Bounds on the magnetization curve of the spin-1/2 Heisenberg antiferromagnet on a planar tiling (4.7²; 7³), J = (2/3, 1, 1/4)

Spins 1/2 sit on an infinite planar tiling with the polygons (4.7²; 7³) around its vertices. Its 2D cell has twelve sites (A1 to A8, B1 to B4), and B2(0,−1) is B2 shifted by (0,−1) cells. Each cell's 18 bonds form three symmetry classes:
class 1, J₁ = 2/3: A1–B1, A2–B3, A3–B4, A4–B2(0,−1), A5–B2, A6–B4, A7–B1(1,0), A8–B3(1,1) (making three-site paths)
class 2, J₂ = 1: A1–A2, A1–A3, A2–A4, A3–A4, A5–A6, A5–A8, A6–A7, A7–A8 (making squares)
class 3, J₃ = 1/4: B1–B2, B3–B4(−1,0) (making dimers)
H = Σ J Sᵢ·Sⱼ − h Σ Sᶻᵢ counts each bond once, with ħ = 1. Bound the ground-state energy per site e at every h ≥ 0, and the field h* at which all spins become polarized.

Decimal bounds and ranges are rounded outwards (lower ends down, upper ends up). Gaps and the trial energy's size come from the rounded bounds.

Let c₁, c₂, c₃ be the mean of ⟨S·S⟩ over each class, and m that of ⟨Sᶻ⟩, which by site letter is m = (2/3)m(A) + (1/3)m(B). Then e = (4/9)c₁ + (2/3)c₂ + (1/24)c₃ − hm. A piece with total spin T has Tᶻ ≤ T, so any rising line under its levels, plotted against T, is an operator inequality in Tᶻ. Averaged over the piece's symmetry copies, it holds for these means in any state. S₁, S₂, … are a piece's spins as listed, and a sum of spins shares its letter with its quantum number.

The bond A1–B1 has levels −3/4, 1/4 at T = 0, 1, so c₁ ≥ max[−3/4, m(A) + m(B) − 3/4].
The bond A1–A2 likewise gives c₂ ≥ max[−3/4, 2m(A) − 3/4].
The bond B1–B2 likewise gives c₃ ≥ max[−3/4, 2m(B) − 3/4].
(a) On the three-arm star {A1, A2, A3, B1}, K = S₂+S₃+S₄ and T = S₁+K give S₁·K = (1/2)T(T+1) − (1/2)K(K+1) − 3/8. Its lowest level for each T is −3/4, −5/4, 3/4 at T = 0, 1, 2, and Tᶻ averages to 3m(A) + m(B). So
  c₁ + 2c₂ ≥ max[−5/4, 6m(A) + 2m(B) − 13/4].
(b) On the square {A1, A4, A2, A3} (opposite corners first), K = S₁+S₂, L = S₃+S₄ and T = K+L give K·L = (1/2)T(T+1) − (1/2)L(L+1) − (1/2)K(K+1). Its lowest level for each T is −2, −1, 1 at T = 0, 1, 2, and Tᶻ averages to 4m(A). So
  4c₂ ≥ max[−2, 4m(A) − 2, 8m(A) − 3].
(c) The three-arm star {B1, A1, B2, A7(−1,0)} has the levels of (a), and Tᶻ averages to 2m(A) + 2m(B). So
  2c₁ + c₃ ≥ max[−5/4, 4m(A) + 4m(B) − 13/4].

Minimizing e under these, with c₁ ≤ 1/4, c₂ ≤ 1/4, c₃ ≤ 1/4, |m(A)| ≤ 1/2 and |m(B)| ≤ 1/2, gives a broken line:
h | optimal c₁, c₂, c₃ | optimal m(A), m(B) | e ≥
0 to 1/6 | −3/4, −1/4, 1/4 | 1/4, −1/4 | −47/96 − (1/12)h
1/6 to 17/12 | −9/20, −2/5, −7/20 | 1/10, 1/5 | −77/160 − (2/15)h
17/12 to 5/3 | −1/4, −1/2, 1/4 | 0, 1/2 | −125/288 − (1/6)h
5/3 to 8/3 | 0, −1/4, 1/4 | 1/4, 1/2 | −5/32 − (1/3)h
above 8/3 | 1/4, 1/4, 1/4 | 1/2, 1/2 | 83/288 − (1/2)h
As e is concave in h, and its slope is at least −1/2, only the corners need proof, each by a positive combination of the inequalities:
  h = 0: e = (1/36)c₁ + (1/3)(c₁ + 2c₂) + (1/24)(2c₁ + c₃) ≥ −1/48 − 5/12 − 5/96 = −47/96
  h = 1/6: e = (1/18)(c₁ − m(A) − m(B)) + (11/36)(c₁ + 2c₂) + (1/18)(c₂ − m(A)) + (1/24)(2c₁ + c₃) ≥ −1/24 − 55/144 − 1/36 − 5/96 = −145/288
  h = 17/12: e = (7/18)(c₁ − m(A) − m(B)) + (1/24)(c₃ − 2m(B)) + (1/18)(c₁ + 2c₂) + (5/9)(c₂ − m(A)) ≥ −7/24 − 1/32 − 5/72 − 5/18 = −193/288
  h = 5/3: e = (1/36)(−m(B)) + (4/9)(c₁ − m(A) − m(B)) + (1/24)(c₃ − 2m(B)) + (2/3)(c₂ − m(A)) ≥ −1/72 − 1/3 − 1/32 − 1/3 = −205/288
  h = 8/3: e = (13/36)(−m(B)) + (4/9)(c₁ − m(A) − m(B)) + (2/3)(c₂ − 2m(A)) + (1/24)(c₃ − 2m(B)) ≥ −13/72 − 1/3 − 1/2 − 1/32 = −301/288

Trial states give upper bounds. In the cone state the spins have azimuth 0° at A1, 180° at A2, 180° at A3, 0° at A4, 0° at A5, 180° at A6, 0° at A7, 180° at A8, 180° at B1, 180° at B2, 0° at B3, 0° at B4 in every cell, and one polar angle θ. So e ≤ −(77/288) sin²θ + (83/288) cos²θ − (1/2)h cos θ, which is least at cos θ = (9/20)h, up to 1.
State 1 has each class-2 square at its lowest level with T = Tᶻ = 0, and the other spins up: c₁ = 0, c₂ = −1/2, c₃ = 1/4 and m = 1/6, so e ≤ −31/96 − (1/6)h.
State 2 has each class-2 square at its lowest level with T = Tᶻ = 1, shared equally by its sites, and the other spins up: c₁ = 1/8, c₂ = −1/4, c₃ = 1/4 and m = 1/3, so e ≤ −29/288 − (1/3)h.
State 3 has all spins up: c₁ = 1/4, c₂ = 1/4, c₃ = 1/4 and m = 1/2, so e ≤ 83/288 − (1/2)h.

The pieces are added one at a time below. Gaps are relative to 0.322, the size of the trial energy at h = 0. The last column is what the inequalities allow once e is at most the trial energy, before that is rounded.
h | e ≥ from bonds | with (a) | with (b) | with (c) | e ≤ | gap | m over its saturated value
0 | −0.865 | −0.532 | −0.532 | −0.490 | −0.322 (state 1) | 52% | ≤ 0.47
0.5 | −0.865 | −0.576 | −0.573 | −0.548 | −0.406 (state 1) | 44% | ≤ 0.53
1 | −0.865 | −0.657 | −0.624 | −0.615 | −0.489 (state 1) | 39% | ≤ 0.67
1.5 | −0.865 | −0.773 | −0.685 | −0.685 | −0.600 (state 2) | 26% | 0.14 to 0.77
2 | −0.935 | −0.890 | −0.823 | −0.823 | −0.767 (state 2) | 17% | 0.33 to 0.84
2.5 | −1.018 | −1.007 | −0.990 | −0.990 | −0.961 (state 3) | 9.0% | 0.60 to 1.00

Above h = 8/3 the lower bound equals the polarized state's energy, so h* ≤ 8/3. The cone is lower than that state up to h = 20/9. Small tilts εu, with u = 3, −3, −3, 3, 3, −3, 3, −3, −1, −1, 1, 1 on A1, A2, A3, A4, A5, A6, A7, A8, B1, B2, B3, B4, do better. As Σ(uᵢ − uⱼ)² is 128, 288 and 0 by class, they change a cell's energy by ε²/2 times hΣSᵢuᵢ² − ΣJSᵢSⱼ(uᵢ − uⱼ)² = 38h − 280/3, which is negative for h < 140/57. So 2.456 ≤ h* ≤ 2.667.